Band minimum with Rashba spin–orbit coupling, in a hexagonal lattice with plane group p31m

A spin-½ particle in the infinite plane has H = p² + 0.8 p₁σy − 0.8 p₂σx + V, where p₁ and p₂ are the components of −i∇ along ∇x and across it (on the side of ∇y), and

V = 0.4 C₁ + 0.2 C₂ − 0.2 C₃
C₁ = cos(2x − y) + cos(x − 2y) + cos(x + y)
C₂ = sin(2x − y) − sin(x − 2y) − sin(x + y)
C₃ = sin(3x − 2y) + sin(3x − y) − sin(2x − 3y) − sin(2x + y) − sin(x − 3y) − sin(x + 2y)

The coordinates are the phases bᵢ·r of the cell's reciprocal basis, so ∇² = ∂x² + ∂x∂y + ∂y², with energies in units of ħ²b₁²/2m. Reciprocal vectors G = (h, j) have integer entries, and |G|² = h² + hj + j². Bound its least energy E₁ over all Bloch vectors.

Bounds are rounded outwards (lower ones down, upper ones up), and squared distances are rounded up. Percentages come from the printed numbers.

Term by term V ≥ −(0.4×3 + 0.2×3 + 0.2×6) = −3, and subdividing the cell proves V ≥ v = −1.49. First bound E₀, the least energy of p² + V, whose eigenfunction is positive and so fully symmetric.

function | t = p² | mean square
f₁ = 1 | 0 | 1
f₂ = cos(2x − y) + cos(x − 2y) + cos(x + y) | 3 | 3/2
f₃ = sin(2x − y) − sin(x − 2y) − sin(x + y) | 3 | 3/2
f₄ = sin(3x − 2y) + sin(3x − y) − sin(2x − 3y) − sin(2x + y) − sin(x − 3y) − sin(x + 2y) | 7 | 3
f₅ = cos 3x + cos 3y + cos(3x − 3y) | 9 | 3/2
f₆ = cos(4x − 2y) + cos(2x − 4y) + cos(2x + 2y) | 12 | 3/2
f₇ = sin(4x − 2y) − sin(2x − 4y) − sin(2x + 2y) | 12 | 3/2
f₈ = sin(4x − 3y) + sin(4x − y) − sin(3x − 4y) − sin(3x + y) − sin(x − 4y) − sin(x + 3y) | 13 | 3
f₉ = sin(5x − 3y) + sin(5x − 2y) − sin(3x − 5y) − sin(3x + 2y) − sin(2x − 5y) − sin(2x + 3y) | 19 | 3

C₁f₁ = f₂
C₂f₁ = f₃
C₃f₁ = f₄
Vf₁ = 0.4 f₂ + 0.2 f₃ − 0.2 f₄
C₁f₂ = (3/2) f₁ + f₂ + f₅ + (1/2) f₆
C₂f₂ = −f₃ + (1/2) f₇
C₃f₂ = −(1/2) f₄ + (1/2) f₈ + (1/2) f₉
Vf₂ = 0.6 f₁ + 0.4 f₂ − 0.2 f₃ + 0.1 f₄ + 0.4 f₅ + 0.2 f₆ + 0.1 f₇ − 0.1 f₈ − 0.1 f₉

Orthogonal to f₁ and f₂, p² + V ≥ t + v ≥ 1 − 1.49 = −0.49. So E = −0.491 is a lower bound if the Schur complement of p² + V − E on f₁ and f₂ is nonnegative. Each other function lowers that by at most the product of its couplings over t + v − E, which leaves [[a, b], [b, c]], with
a = 0.491 − 0.06/2.001 − 0.12/6.001 ≥ 0.441
c = 5.8365 − 0.06/2.001 − 0.03/6.001 − 0.24/8.001 − 0.075/11.001 − 0.03/12.001 − 0.03/18.001 ≥ 5.7605
|b| = |0.6 + 0.06/2.001 + 0.06/6.001| ≤ 0.64
As a > 0 and ac ≥ b², E₀ ≥ −0.491. From above, f₁ + u f₂ has energy (1.2 u + 5.1 u²)/(1 + 1.5 u²), and u = −0.12 gives E₀ ≤ −0.069. More functions give −0.1169 ≤ E₀ ≤ −0.1168.

Without V the least energy is min [p² − 0.8 |p|] = −0.16, so E₁ ≥ −1.650. Multiplying the minimizing spinor plane wave by that eigenfunction gives E₁ ≤ E₀ − 0.16 ≤ −0.276. Completing squares, H = (p₁ + 0.4σy)² + (p₂ − 0.4σx)² − 0.32 + V. A gauge field, even a matrix one, can't bring the kinetic energy below that of the spinor's modulus, so this diamagnetic inequality gives E₁ ≥ E₀ − 0.32 ≥ −0.437. Or give a share s of p² to the spin terms and the rest to V, and add the two parts' least energies. These rows include the best of s = 0.1, 0.2, …, 0.9:

s | spin part ≥ | lattice part ≥ | E₁ ≥
0.3 | −0.534 | −0.167 | −0.701
0.5 | −0.320 | −0.232 | −0.552
0.7 | −0.229 | −0.374 | −0.603

V's symmetries, with the spin turned to match, and time reversal leave 1/12 of the zone, a triangle with corners Γ = (0, 0), M = (1/2, 0) and K = (1/3, 1/3). Keep 146 spinor waves, and use H ≥ p² − 0.8 |p| − 1.49 on the rest, with |p| ≥ |G| − max |k|, in a Schur complement at energy 0.4, to get a lower matrix. Cut the domain into cells, and let μ be the lower matrix's least eigenvalue at k, which is at most the lowest band there. For any point c, μ − |k − c|² is concave in k, so its least value at the corners bounds the whole cell. With rounded entries, eight triangles give E₁ ≥ −0.299:

corners | μ there | c | squared distance to c | least difference
Γ, (1/4, 0), (1/6, 1/6) | −0.145, −0.269, −0.278 | (0.19, 0.12) | 0.074, 0.011, 0.002 | −0.280
(1/6, 1/6), (1/3, 1/12), (1/4, 1/4) | −0.278, −0.290, −0.289 | (0.29, 0.16) | 0.015, 0.005, 0.007 | −0.296
(1/4, 0), (1/3, 1/12), (1/6, 1/6) | −0.269, −0.290, −0.278 | (0.3, 0.1) | 0.018, 0.001, 0.014 | −0.292
(1/4, 0), M, (1/3, 1/12) | −0.269, −0.283, −0.290 | (0.39, 0.03) | 0.025, 0.010, 0.004 | −0.294
(1/4, 1/4), (1/3, 1/12), (1/3, 5/24) | −0.289, −0.290, −0.286 | (0.29, 0.16) | 0.007, 0.005, 0.007 | −0.296
(1/4, 1/4), (1/3, 5/24), K | −0.289, −0.286, −0.268 | (0.27, 0.24) | 0.001, 0.004, 0.019 | −0.290
(1/3, 1/12), (5/12, 1/6), K | −0.290, −0.280, −0.268 | (0.33, 0.16) | 0.006, 0.009, 0.031 | −0.299
(1/3, 1/12), M, (5/12, 1/6) | −0.290, −0.283, −0.280 | (0.39, 0.07) | 0.003, 0.010, 0.013 | −0.293

Ritz's value at (13/32, 0), found by the bisection below, gives E₁ ≤ −0.290040. The slack is the distance to the best upper bound, as a share of E₀ − E₁ ≈ 0.173. Now bisect the worst cell repeatedly, each half keeping its parent's bound if that is better. Here the corner values and distances aren't rounded.

method | E₁ ≥ | slack | time
diamagnetic | −0.437 | 85% | –
sharing, s = 0.5 | −0.552 | 151% | –
one triangle | −0.309 | 11% | 14 ms
eight triangles | −0.2960 | 3.4% | 0.2 s
30 triangles | −0.29074 | 0.40% | 0.6 s
120 triangles | −0.290067 | 0.016% | 2.5 s

So −0.290067 ≤ E₁ ≤ −0.290040. At Γ the band is at least −0.145, so the minimum isn't there. The spin terms gain between 1.08 and 1.09 times what they do without V. At other couplings:

spin–orbit terms times | E₀ − E₁ | without V | a near-best k
0.5 | [0.042, 0.043] | 0.040 | (0.17, 0.05)
1 | [0.173, 0.174] | 0.160 | (0.41, 0)
1.5 | [0.400, 0.401] | 0.360 | (0.36, 0)